TE gap above band 6 of a square photonic crystal of round holes, with plane group p4gm

Light in the plane of an infinite crystal obeys −∇·(∇H/ε) = (2πν)² H, for the field perpendicular to the plane, where ν is 1 over the vacuum wavelength. The cell is spanned by perpendicular vectors of length 1. With centres in fractional coordinates, ε = 1 in discs of radius 0.18 centred at (0.15, 0.35), (0.35, 0.85), (0.65, 0.15) and (0.85, 0.65); and ε = 9 elsewhere. Bound max ν₆(k) and min ν₇(k) over the Brillouin zone.

Bounds, including that on |k|, are rounded outwards (lower ones down, upper ones up). So are the percentages that bound gap/midgap, which come from the printed bounds on ν.

Wave vectors are listed in the reciprocal basis, so exp(2πi G·r) is periodic for integers G = (h, j), and |G|² = h² + j². The discs fill f = 4×π×0.18² ≈ 0.40715 of the cell. So 1/ε has mean 0.4730 and Fourier coefficients (8/9) × f F S, where F = 2J₁(x)/x at x = 2π|G| × radius, and S is the mean of exp(−2πi G·r) over the centres. These are the first few, with each entry calculated from unrounded values:

G | G² | x | F | S | coefficient
(1, 0) | 1 | 1.13 | 0.848 | 0 | 0
(1, 1) | 2 | 1.60 | 0.713 | −0.345 | −0.0891
(2, 0) | 4 | 2.26 | 0.483 | −0.309 | −0.0540
(2, 1) | 5 | 2.53 | 0.387 | −0.769 | −0.1079
(2, 2) | 8 | 3.20 | 0.164 | 0.095 | 0.0057
(3, 0) | 9 | 3.39 | 0.107 | 0 | 0
(3, 1) | 10 | 3.58 | 0.059 | 0.559 | 0.0119

Write [g] for a function's matrix in the kept plane waves. Ritz's method, with [1/ε], gives upper bounds. By Cauchy–Schwarz, multiplication by a positive g is at least the operator that is [1/g]⁻¹ on those waves and 0 on the rest. Apply that to g = 1/ε − 1/c, with a constant c > 9. The omitted waves then decouple and see ε = c. So replacing [1/ε] by 1/c + [1/g]⁻¹ gives lower bounds, so long as each omitted wave has |k + G|² ≥ cν².

Symmetry and time reversal leave 1/8 of the zone, a triangle with corners Γ = (0, 0), X = (1/2, 0) and M = (1/2, 1/2). There |k| ≤ 0.7072, so c = (least omitted |G| − 0.7072)²/0.81², rounded down, serves up to ν = 0.81. The usual inverse rule, [ε]⁻¹, is the limit c → ∞, which has no such guarantee. Where a coarse search puts the edges:

waves | next G² | c | ν₆ at M | ν₇ at (1/4, 0) | ν₇ by the inverse rule | time
21 | 8 | 6.85 | ≤ 0.929, no lower bound | ≤ 0.939, no lower bound | 0.686 | 5 ms
61 | 20 | 21.6 | [0.619, 0.727] | [0.675, 0.860] | 0.704 | 14 ms
193 | 64 | 81 | [0.632, 0.674] | [0.704, 0.771] | 0.707 | 87 ms
593 | 193 | 264 | [0.634, 0.654] | [0.710, 0.749] | 0.711 | 1.1 s

With 593 waves, the symmetry points and corners have:

k | vacuum ν² | ν₆ | ν₇
Γ | 0, 1 (×4), 2 (×4) | [0.607, 0.625] | [0.722, 0.757]
X | 1/4 (×2), 5/4 (×4), 9/4 (×2) | [0.568, 0.589] | [0.751, 0.791]
M | 1/2 (×4), 5/2 (×8) | [0.634, 0.654] | [0.760, 0.789]

The quadratic form is convex in k. So on a triangle, the top Ritz value in the centre's six lowest states is greatest at a corner, and bounds ν₆ from above. Five triangles give ν₆ ≤ 0.662:

corners | its ν there
Γ, X, (1/4, 1/4) | 0.649, 0.623, 0.640
(1/4, 1/4), X, (1/2, 1/4) | 0.651, 0.597, 0.631
(1/4, 1/4), (1/2, 1/4), (3/8, 3/8) | 0.636, 0.639, 0.651
(3/8, 3/8), (1/2, 1/4), (1/2, 3/8) | 0.654, 0.631, 0.648
(3/8, 3/8), (1/2, 3/8), M | 0.651, 0.649, 0.662

For ν₇, take the lower-bound form, replace it by its tangent in k at the centre, and add a large penalty, of rank six, on its own six lowest states there. The least eigenvalue is then at most ν₇², and concave in k, so it's least at a corner. Five triangles give ν₇ ≥ 0.702:

corners | its ν there
Γ, (1/8, 0), (1/8, 1/8) | 0.716, 0.711, 0.709
(1/8, 0), (1/4, 0), (1/8, 1/8) | 0.710, 0.705, 0.712
(1/8, 1/8), (1/4, 0), (1/4, 1/4) | 0.711, 0.702, 0.720
(1/4, 0), X, (1/4, 1/4) | 0.704, 0.734, 0.713
(1/4, 1/4), X, M | 0.712, 0.721, 0.726

Now bisect the worst cell repeatedly, each half keeping its parent's bound if that is better.

triangles | max ν₆ ≤ | min ν₇ ≥ | gap/midgap ≥ | time
1 + 1 | 0.724 | 0.644 | not proved | 0.3 s
5 + 5 | 0.662 | 0.702 | 5.8% | 2.0 s
20 + 20 | 0.654 | 0.709 | 8.0% | 8.3 s

So 0.654 < ν < 0.709 has no TE mode. Conversely ν₆ ≥ 0.634 at M and ν₇ ≤ 0.749 at (1/4, 0), which encloses both edges and limits the ratio to 16.7%. Before rounding, the cutoff's uncertainty in those two levels makes up nearly all of the enclosures' combined width. Those two Ritz states hold 90% and 60% of their electric energy where ε = 9.

With 293 waves and other sizes:

radius | max ν₆ | min ν₇
0.15 | [0.585, 0.603] | [0.596, 0.638]
0.17 | [0.614, 0.640] | [0.665, 0.720]
0.19 | [0.656, 0.698] | [0.749, 0.813]
0.21 | [0.722, 0.772] | [0.842, 0.908]